A local average in the lattice gas on the trilayer square lattice with two types of bond

The infinite trilayer square lattice has sites A, B and C in each cell (x,y). With a bare letter meaning cell 0, the bonds of type 1 are the translates of A–A(1,0), A–A(0,1), B–B(1,0), B–B(0,1), C–C(1,0) and C–C(0,1); those of type 2 are the translates of A–B and B–C. Each site holds n = 0 or 1 particles. The Boltzmann weight has a factor (2/3)^(nᵢnⱼ) for each bond of type 1, (5/3)^(nᵢnⱼ) for each bond of type 2 and 2^nᵢ for each site. Bound ⟨nᵢ⟩ on site A, averaged over the lattice's symmetries, in any periodic Gibbs state.

Bounds are rounded outwards (lower ones down, upper ones up), and the gaps between them come from the printed numbers.

Averaging over lattice symmetries keeps a state Gibbs. In a Gibbs state any finite set of free sites has Boltzmann probabilities given its boundary (the Dobrushin–Lanford–Ruelle equations), but the boundary's distribution is unknown. So any quantity's average lies between its least and greatest conditional mean, and terms that average to zero by symmetry may be added to it first. The tables give these conditional means, with one boundary state for each distinct row of means, and in each ⟨X⟩ is the wanted average.

Let site 0 = A be free, with the boundary 1 = A(1,0), 2 = A(−1,0), 3 = A(0,1), 4 = A(0,−1), 5 = B. Take X = n₀ and Y = (n₁ + n₂ + n₃ + n₄)/4. By symmetry ⟨X⟩ = ⟨Y⟩.
boundary | odds 0:1 | X | Y | X − (7/25)(X − Y) | X − (2/7)(X − Y)
00000 | 1:2 | 2/3 | 0 | 0.480 | 0.476
00001 | 3:10 | 10/13 | 0 | 0.554 | 0.549
00010 | 3:4 | 4/7 | 1/4 | 0.481 | 0.480
00011 | 9:20 | 20/29 | 1/4 | 0.567 | 0.564
00110 | 9:8 | 8/17 | 1/2 | 0.479 | 0.479
00111 | 27:40 | 40/67 | 1/2 | 0.570 | 0.569
01110 | 27:16 | 16/43 | 3/4 | 411/860 | 0.480
01111 | 81:80 | 80/161 | 3/4 | 0.568 | 0.569
11110 | 81:32 | 32/113 | 1 | 0.484 | 0.488
11111 | 243:160 | 160/403 | 1 | 0.566 | 1606/2821
X − (7/25)(X − Y) is least at 01110, so ⟨X⟩ ≥ 411/860. X − (2/7)(X − Y) is greatest at 11111, so ⟨X⟩ ≤ 1606/2821.

Using every such identity gives a linear program for the boundary states' probabilities. Each row below adds one set of free sites, which replaces any that it contains. Gaps are relative to |⟨nᵢ⟩|, which is 0.530 at the last row's midpoint.
region added | unknowns | ⟨nᵢ⟩ ≥ | ⟨nᵢ⟩ ≤ | gap | time
each single site | 30 | 0.522 | 0.533 | 2.1% | 0.02 s
A, A(0,1) | 106 | 0.5281 | 0.5306 | 0.47% | 0.03 s
A, B | 198 | 0.5284 | 0.5304 | 0.38% | 0.05 s
B, B(0,1) | 414 | 0.5288 | 0.5303 | 0.28% | 0.1 s
A, A(1,0), A(0,1) | 870 | 0.52920 | 0.53005 | 0.16% | 0.8 s
A, A(0,1), A(0,2) | 1,494 | 0.52934 | 0.52994 | 0.11% | 3 s
A, A(1,0), A(0,1), A(1,1) | 1,520 | 0.52934 | 0.52993 | 0.11% | 3 s
A(1,−1), A, A(1,0), A(2,0), A(1,1) | 2,132 | 0.52936 | 0.52985 | 0.092% | 8 s
A(1,−1), A, A(1,0), B(1,0), A(2,0), A(1,1) | 2,022 | 0.52937 | 0.52984 | 0.089% | 8 s

In row 3, the range is [0.3195, 0.7516] from one region and its own symmetries alone, [0.5246, 0.5314] with identities between single sites and [0.5273, 0.5311] with those between pairs. The largest shifts, in total variation, that each neighbour alone can cause in a site's distribution sum to as much as 4×12/119 + 2×144/1139 ≈ 0.656, so Dobrushin's criterion proves the Gibbs state unique. With the weight (2/3)^(nᵢnⱼ) changed to w^(nᵢnⱼ), row 3 gives [0.3567, 0.3950] at w = 1/3, [0.4357, 0.4443] at w = 1/2, [0.6150, 0.6165] at w = 4/5 and [0.6667, 0.6674] at w = 7/8.